The 3sσ level of FHe¹⁰⁺ at R = 0.4 bohr

An electron in ℝ³ has H = −½Δ − 9/r_A − 2/r_B in atomic units, with A and B fixed 0.4 apart. In ξ = (r_A+r_B)/0.4 and η = (r_B−r_A)/0.4, 3sσ has axial angular momentum m = 0, 2 nodes in ξ and no node in η. We enclose the 3sσ eigenvalue E.

Bounds are rounded outwards (lower ones down, upper ones up). Gaps and percentages come from the printed numbers, unless stated otherwise.

At R = 0 the level is the 3s state of charge 11, at −121/18. At large R, 3sσ becomes A's n = 3 parabolic state with n₁ = 2, n₂ = 0, at −9/2.

With E = −(25/2)p², 2r_Ar_B(H−E) splits into
X = −∂(ξ²−1)∂ + p²(ξ²−1) − 4.4ξ on ξ > 1 and Y = −∂(1−η²)∂ + p²(1−η²) − 2.8η on |η| < 1.
Let α be X's third eigenvalue, and β Y's lowest. Both grow with p, and they cancel at the p of 3sσ. So any p and λ with α ≥ λ ≥ −β prove E ≥ −(25/2)p², and the reverse inequalities prove the reverse.

For a lower bound take p = 0.693 and λ = 0.75, and put ν = 4.4/2p = 200/63 and x = 1.386(ξ−1). Expand in Laguerre functions, f = e^(−x/2) Σ cₖLₖ(x). X is the diagonal 2.772(k+1/2) − ν(ν−1) − 4.4, plus D†D with D = x d/dx + x/2 − 137/63. D†D is a sum of squares that link neighbouring k. Dropping the squares that reach k ≥ 4 can only lower X − 0.75. It leaves a diagonal tail ≥ 0.420 and this form, exact in the proof and rounded here:
−10.67c₀² − 7.896c₁² − 5.124c₂² − 2.352c₃² + (2.175c₀ + c₁)² + (1.175c₁ + 2c₂)² + (0.1746c₂ + 3c₃)².
Gaussian elimination, here and below on the exact form, gives the pivots −5.94 (c₀), −4.72 (c₁), 0.0763 (c₂), 3.05 (c₃). Each negative one counts an eigenvalue under λ, and with 2 negative pivots, α ≥ 0.75.

On series Σ (2l+1)uₗPₗ(η) of Legendre polynomials, Y + 0.75 has the form Σ [(2l+1)(l²+l−2.05)uₗ² + 2.8(l+1)(uₗ−uₗ₊₁)² + 0.480249(l+1)(l+2)(uₗ−uₗ₊₂)²/(2l+3)]. Dropping the squares that reach l ≥ 4 leaves a tail ≥ 17.95 and this symmetric 4×4 band matrix:
l | diagonal | to l+1 | to l+2 | pivot
0 | 1.070 | −2.8 | −0.3202 | 1.07
1 | 8.826 | −5.6 | −0.5763 | 1.50
2 | 34.07 | −8.4 | – | 6.35
3 | 78.63 | – | – | 59.8
With no negative pivot, β ≥ −0.75 and E ≥ −(25/2)(0.693)² ≥ −6.004.

For an upper bound keep every square, but set the coefficients with k ≥ 4 or l ≥ 4 to zero, which can only raise α and β. At p = 0.69, λ = 0.72 and ν = 220/69, X − 0.72 gives
−10.72c₀² − 7.958c₁² − 5.198c₂² − 2.438c₃² + (2.188c₀ + c₁)² + (1.188c₁ + 2c₂)² + (0.1884c₂ + 3c₃)² + (−0.8116c₃)²,
with pivots −5.93 (c₀), −4.74 (c₁), 0.0304 (c₂), −3.27 (c₃), so α < 0.72. Y + 0.72 gives Σ [(2l+1)(l²+l−2.08)uₗ² + 2.8(l+1)(uₗ−uₗ₊₁)² + 0.4761(l+1)(l+2)(uₗ−uₗ₊₂)²/(2l+3)], which is about −0.54 at (u₀, u₁, u₂, u₃) = (14, 5, 1, 0). So β < −0.72 and E < −5.951.

Keeping N Laguerre and L Legendre terms, and tuning p, gives these bounds on E. The spreads are the distances between the two bounds on α, and on β, at the true p.
N | L | α spread | β spread | lower | upper | gap/(−E) | time
0 | 0 | – | – | −12.3 | none | – | 8 ms
4 | 2 | 0.003 | 0.9 | −6.60 | −5.88 | 12% | 7 ms
4 | 4 | 0.003 | 0.004 | −5.9691 | −5.9641 | 0.084% | 7 ms
5 | 6 | 0.0006 | 7×10⁻⁷ | −5.96650 | −5.96607 | 0.0072% | 7 ms
6 | 6 | 0.0001 | 7×10⁻⁷ | −5.966437 | −5.966346 | 0.0015% | 9 ms
8 | 6 | 9×10⁻⁶ | 7×10⁻⁷ | −5.9664160 | −5.9664091 | 0.00012% | 6 ms
10 | 6 | 9×10⁻⁷ | 7×10⁻⁷ | −5.9664142 | −5.9664130 | 2.0×10⁻⁵% | 7 ms
13 | 8 | 4×10⁻⁸ | 2×10⁻¹¹ | −5.966413456 | −5.966413424 | 5.4×10⁻⁷% | 8 ms
The first row, with no squares, solves 10p + 2.2/p − 4.84/p² = 7.2. With long cuts but one whole group of squares omitted, the bound is −9.61 without D†D (61% too low), −7.31 without 2.8(1−η) (23% too low) and −6.16 without p²(1−η²) (3.2% too low).

Uncertified, the eigenfunctions of X and Y for 3sσ have ⟨ξ⟩ = 3.318, ⟨ξ²⟩ = 18.23, ⟨η⟩ = 0.587 and ⟨η²⟩ = 0.483. So ⟨1/r_A⟩ = 5(3.318 + 0.587)/(18.23 − 0.483) = 1.10, ⟨1/r_B⟩ = 5(3.318 − 0.587)/(18.23 − 0.483) = 0.769. Their unrounded values give ⟨−½Δ⟩ = 5.48 and, by the virial theorem, dE/dR = 1.2.

Going through the united atom's n = 3 shell, cuts that reach a gap of 0.01% before rounding give:
level | ξ, η nodes | p | N | L | E
3sσ | 2, 0 | 0.69 | 5 | 5 | [−5.9666, −5.9660]
3pσ | 1, 1 | 0.75 | 3 | 6 | [−7.0103, −7.0097]
3pπ | 1, 0 | 0.71 | 5 | 5 | [−6.2947, −6.2945]
3dσ | 0, 2 | 0.75 | 3 | 6 | [−7.0305, −7.0301]
3dπ | 0, 1 | 0.74 | 4 | 5 | [−6.7928, −6.7925]
3dδ | 0, 0 | 0.72 | 2 | 4 | [−6.5208, −6.5204]
This proves 3dσ < 3pσ < 3dπ < 3dδ < 3pπ < 3sσ.